A particle in a polyiamond of 21 triangles

·· ▲A ·· ▲B ▼C ·· ·· ··
·· ▼D ▲E ▼F ▲G ▼H ▲I ▼J
▼K ▲L ▼M ▲N ▼O ▲P ▼Q ··
·· ·· ·· ▼R ▲S ▼T ▲U ··

These equilateral triangles of side 1 are joined along their common edges. Bound the lowest eigenvalue λ₁ of the continuum −∇² with hard walls. How fast do the bounds converge?

Bounds are rounded outwards (lower ones down, upper ones up), and the tabulated levels μ are rounded down. Gaps and errors come from the printed numbers.

The area is 21√3/4, so Faber–Krahn gives λ₁ ≥ 1.998. Along the three lattice directions, chord lengths ℓ are at most (4, 4, 3) in E, F, G, M, N, O and P; (4, 3, 2) in H, I, Q, R, S and T; (4, 4, 1) in D. Each chord costs at least π²/ℓ², |∇ψ|² is 2/3 of the three squared derivatives' sum, and no triangle, listed or not, has a smaller Σ1/ℓ² than the first, so λ₁ ≥ (2π²/3)(1/16 + 1/16 + 1/9) ≥ 1.553.

Crouzeix–Raviart functions are linear on each triangle and match only at edge midpoints. Their lowest level μ obeys μu = 16u − 4s, where s sums u over the other edges of an edge's two triangles. By Collatz–Wielandt, the largest s/u for any positive u on the 23 inner edges bounds μ from below:

edge | u | s | s/u ≤
AD | 13 | 42 | 3.231
BC | 13 | 44 | 3.385
BF | 44 | 13 + 65 + 72 = 150 | 3.410
DE | 42 | 13 + 65 + 65 = 143 | 3.405
EF | 65 | 44 + 42 + 65 + 72 = 223 | 3.431
EM | 65 | 42 + 65 + 44 + 72 = 223 | 3.431
FG | 72 | 44 + 65 + 54 + 84 = 247 | 3.431
GH | 54 | 72 + 84 + 28 = 184 | 3.408
GO | 84 | 72 + 54 + 84 + 77 = 287 | 3.417
HI | 28 | 54 + 16 + 26 = 96 | 3.429
IJ | 16 | 28 + 26 = 54 | 3.375
IQ | 26 | 28 + 16 + 45 = 89 | 3.424
KL | 13 | 44 | 3.385
LM | 44 | 65 + 13 + 72 = 150 | 3.410
MN | 72 | 65 + 44 + 84 + 53 = 246 | 3.417
NO | 84 | 84 + 72 + 53 + 77 = 286 | 3.405
NR | 53 | 72 + 84 + 24 = 180 | 3.397
OP | 77 | 84 + 84 + 45 + 51 = 264 | 3.429
PQ | 45 | 26 + 77 + 51 = 154 | 3.423
PT | 51 | 77 + 45 + 29 + 24 = 175 | 3.432
RS | 24 | 53 + 29 = 82 | 3.417
ST | 29 | 51 + 24 + 24 = 99 | 3.414
TU | 24 | 51 + 29 = 80 | 3.334

So μ ≥ 16 − 4×175/51 = 116/51, from PT. Liu's bound 1/λ₁ ≤ 1/μ + (0.1893h)² allows for what such functions miss on triangles of side h. With h = 1 it gives λ₁ ≥ 2.103. From above, take a continuous piecewise linear ψ with these values on the lattice with h = 1/2, where dots lie on the wall:

         ·       ·   ·   ·
       ·   ·   ·   1   ·
     ·   1   ·   5   ·   ·   ·   ·   ·
       ·   4  10  13  12   8   3   ·
 ·   ·   ·  10  18  20  16   8   ·
   ·   1   5  13  20  19  11   ·
     ·   ·   ·  12  16  12   ·
               ·   7   8   4   ·
                 ·   ·   ·   ·   ·

With Σψ² = 3423 and Σψψ′ = 8381 over neighbouring pairs, λ₁ ≤ 32(10269 − 8381)/(10269 + 8381) ≤ 3.240. On finer meshes, the same two methods give:

h | edges | μ | lower | upper | gap/upper | time
1/2 | 109 | 2.68869 | 2.6254 | 3.2333 | 19% | 7 ms
1/4 | 470 | 2.82528 | 2.8075 | 3.0185 | 7.0% | 10 ms
1/8 | 1948 | 2.87709 | 2.87246 | 2.94967 | 2.6% | 30 ms
1/16 | 7928 | 2.8971746 | 2.89600 | 2.92556 | 1.0% | 0.2 s (also bounding λ₂ to λ₅)

Given λ₂ ≥ 6.27 from the last mesh, Lehmann–Goerisch with 2221 quartic functions narrows this to 2.91063 ≤ λ₁ ≤ 2.91076.

Against λ₁ ≈ 2.91070, halving h divides the lower bound's error by 2.76, 2.70 and 2.60 in turn, and the upper bound's by 2.99, 2.77 and 2.62. The widest corners are 300°, where ψ grows as r^(3/5), so the factor should tend to 2^(6/5) = 2.30 rather than 4.